Quantum energy of a crystal with the fluorite structure at T = 1/2

An infinite crystal has lattice vectors (0, 2, 2), (2, 0, 2) and (2, 2, 0), with A of mass 3 at (0, 0, 0) and B of mass 1 at (1, 1, 1), (3, 3, 3). Each pair along a unit vector n has energy ½κ(n·(u − u′))² in its displacements, with κ = 3 at distance √3 and κ = 1 at distance 2. With ħ and Boltzmann's constant 1, bound W, the excess of the quantum over the classical mean energy per mode.

Bounds are rounded outwards (lower ones down, upper ones up), and the gaps between them come from the printed numbers.

W is the mean of g = T(y coth y − 1), y = √x, over the eigenvalues x = ω² of D, the matrix of force constants with each row divided by the mass of its site. As a sum of 2Tx/(x + ν²) over Matsubara frequencies ν, g(x) has derivatives of alternating sign. Since (a − b)² ≤ 2a² + 2b² for each spring, x is at most twice the highest ω² of one atom with the rest clamped, so x ≤ 12.

Site A has eight springs of 3 to mass 1, so its own block of D has eigenvalues 8/3, 8/3, 8/3 and it adds to tr D² 3×(8/3)² + 8×3 = 136/3.
Each of the two sites B has four springs of 3 to mass 3 and six springs of 1 to mass 1, so its own block of D has eigenvalues 6, 6, 6 and it adds to tr D² 3×6² + 4×3 + 6×1 = 126.

For k = 0, 1, …, the moments mₖ = ⟨xᵏ⟩ begin 1, 44/9, 892/27, 19952/81, 467884/243, 11314304/729, 279740224/2187. The means of (12 − x)xᵏ begin 64/9, 692/27, 12160/81, 250388/243, 5529520/729, 127574720/2187.

A Gauss, Radau or Lobatto rule replaces the spectrum by a few weighted nodes with the same moments up to order K, fixing none, one or both ends of x's range as nodes. The others are the roots of a polynomial that is orthogonal under the weight which vanishes at those ends. The rule integrates a Hermite interpolant of g, whose remainder has one sign, so rules with a node at 0 give lower bounds and the others upper bounds.
K = 1: Lobatto gives (16/27) g(0) + (11/27) g(12), so W ≥ 0.503.
   Gauss gives g(44/9), so W ≤ 0.633.
K = 2: Radau gives (185/669) g(0) + (484/669) g(223/33), so W ≥ 0.589.
   Radau gives 0.8470 g(173/48) + (185/1209) g(12) ≈ 0.4174 + 0.1890, so W ≤ 0.607.
K = 3: Lobatto gives (693/3040) g(0) + 0.71234 g(3040/519) + (571/9564) g(12) ≈ 0 + 0.51957 + 0.07376, so W ≥ 0.5933.
   Gauss, from the roots of 555x² − 5152x + 6852, gives 0.4592 g(1.609) + 0.5408 g(7.674) ≈ 0.1117 + 0.4846, so W ≤ 0.5963.
K = 4: Radau, from the roots of 1713x² − 19373x + 44607, gives 0.1454 g(0) + 0.41569 g(3.2184) + 0.438889 g(8.09096) ≈ 0 + 0.18624 + 0.40899, so W ≥ 0.59523.
   Radau, from the roots of 2079x² − 17616x + 19601, gives 0.404958 g(1.31755) + 0.574943 g(7.15575) + 0.020099 g(12) ≈ 0.081981 + 0.488859 + 0.024831, so W ≤ 0.59568.
K = 5: Lobatto, from the roots of 1587681x² − 16285620x + 31561199, gives 0.1198 g(0) + 0.374239 g(2.59394) + 0.496460 g(7.66355) + 0.0094577 g(12) ≈ 0 + 0.139305 + 0.444384 + 0.011684, so W ≥ 0.595373.
   Gauss, from the roots of 525447x³ − 7728432x² + 30261481x − 22049148, gives 0.31834 g(0.93975) + 0.371937 g(5.22887) + 0.309721 g(8.53968) ≈ 0.046992 + 0.248152 + 0.300313, so W ≤ 0.595457.

Gaps are relative to the last row's midpoint, W ≈ 0.595.
K | W ≥ | W ≤ | gap/W
6 | 0.5954377 | 0.5954470 | 0.0016%
7 | 0.5954407 | 0.5954425 | 0.00030%
8 | 0.59544178 | 0.59544208 | 5.0×10⁻⁵%
These rules and 12 exact moments took 1 s. The Wigner–Kirkwood series begins 22/27 − 446/1215 + 19952/76545 − 233942/1148175 ≈ 0.5046. Over a range of T, K = 8 gives:
T | W ≥ | W ≤
2 | 0.198210 | 0.198211
1 | 0.368344 | 0.368345
1/2 | 0.595441 | 0.595443
1/4 | 0.78814 | 0.78826
1/8 | 0.9044 | 0.9059

Taking diagonal elements on B alone, with moments 1, 6, 42, 940/3, 2438, 528260/27, …, bounds its kinetic energy per coordinate: 0.610788658 ≤ ⟨p²/2m⟩ ≤ 0.610788753, where classically it is 1/4.